A ring of 16 squares around 2/5 of a flux quantum

· A B · · ·
C D E F G H
I ○ ○ ○ J K
L M N O P ·

A flux f = 2/5 threads the hole ○, and the lettered unit squares are field-free, with Neumann walls. Bound the lowest eigenvalue λ₁ of the continuum magnetic Laplacian.

Bounds, including those on the difference between two levels, are rounded outwards (lower ones down, upper ones up). Gaps and that difference come from the printed bounds.

For an upper bound, let ψ have constant modulus, and let its phase change only across the strips from the hole to the outside: F, I, M, N and O of length 1; AD, BE and JK of length 2. They add like resistors, to Σ1/length = 13/2, so λ₁ ≤ (4π/5)²/(16×13/2) ≤ 0.0608.

From below, split ψ into its means on the squares and a remainder, which costs at least π². That gives 1/λ₁ ≤ 1/a + 1/π², where a is the lowest level of the squares' graph Laplacian, with the phase 4π/5 on LM. Less 0.0326, that matrix has these Gaussian pivots:

square | neighbours | diagonal | pivot
A | B D | 1.9674 | 1.967
B | A E | 1.9674 | 1.459
C | D I | 1.9674 | 1.967
D | A C E | 2.9674 | 1.774
E | B D F | 2.9674 | 1.257
F | E G | 1.9674 | 1.172
G | F H J | 2.9674 | 2.114
H | G K | 1.9674 | 1.494
I | C L | 1.9674 | 1.071
J | G K P | 2.9674 | 2.320
K | H J | 1.9674 | 0.530
L | I M | 1.9674 | 0.973
M | L N | 1.9674 | 0.939
N | M O | 1.9674 | 0.903
O | N P | 1.9674 | 0.860
P | J O | 1.9674 | 0.0017

All 16 are positive, so a > 0.0326 and λ₁ ≥ 0.0324. On Crouzeix–Raviart triangles of diameter h:

h | edges | Liu's bound | linear Ritz | gap/Ritz | time
1 | 110 | 0.0360 | 0.0441 | 18% | 9 ms
1/2 | 412 | 0.0380 | 0.0413 | 8.0% | 20 ms
1/4 | 1592 | 0.0389 | 0.0403 | 3.5% | 30 ms
1/8 | 6256 | 0.03930 | 0.03981 | 1.3% | 0.1 s

Given Liu's bound on a higher level, Lehmann–Goerisch with quartic elements encloses two.

f | graph bound | given | λ₁ | λ₂ | strips' bound
1/10 | 0.00213 | λ₃ ≥ 0.304 | 0.002590 to 0.002591 | 0.1988 to 0.1989 | π²/2600 ≤ 0.00380
1/5 | 0.00851 | λ₃ ≥ 0.344 | 0.01030 to 0.01031 | 0.1630 to 0.1631 | π²/650 ≤ 0.0152
3/10 | 0.0188 | λ₃ ≥ 0.384 | 0.02292 to 0.02293 | 0.1282 to 0.1283 | 9π²/2600 ≤ 0.0342
2/5 | 0.0324 | λ₃ ≥ 0.415 | 0.03954 to 0.03955 | 0.09788 to 0.09790 | 2π²/325 ≤ 0.0608
9/20 | 0.0394 | λ₃ ≥ 0.423 | 0.04797 to 0.04798 | 0.08597 to 0.08598 | 81π²/10400 ≤ 0.0769
1/2 | 0.0431 | λ₃ ≥ 0.427 | 0.05235 to 0.05236 | 0.08042 to 0.08044 | π²/104 ≤ 0.0950

At f = 1/2 they avoid crossing by 0.0280 to 0.0281, and the lower quartic state has these probabilities, in percent and uncertified:

  · 8.8 9.5   ·   ·   ·
5.4 7.7 9.3 9.8 9.6 9.8
2.8   ○   ○   ○ 8.0 9.1
0.9 0.1 0.7 2.9 5.6   ·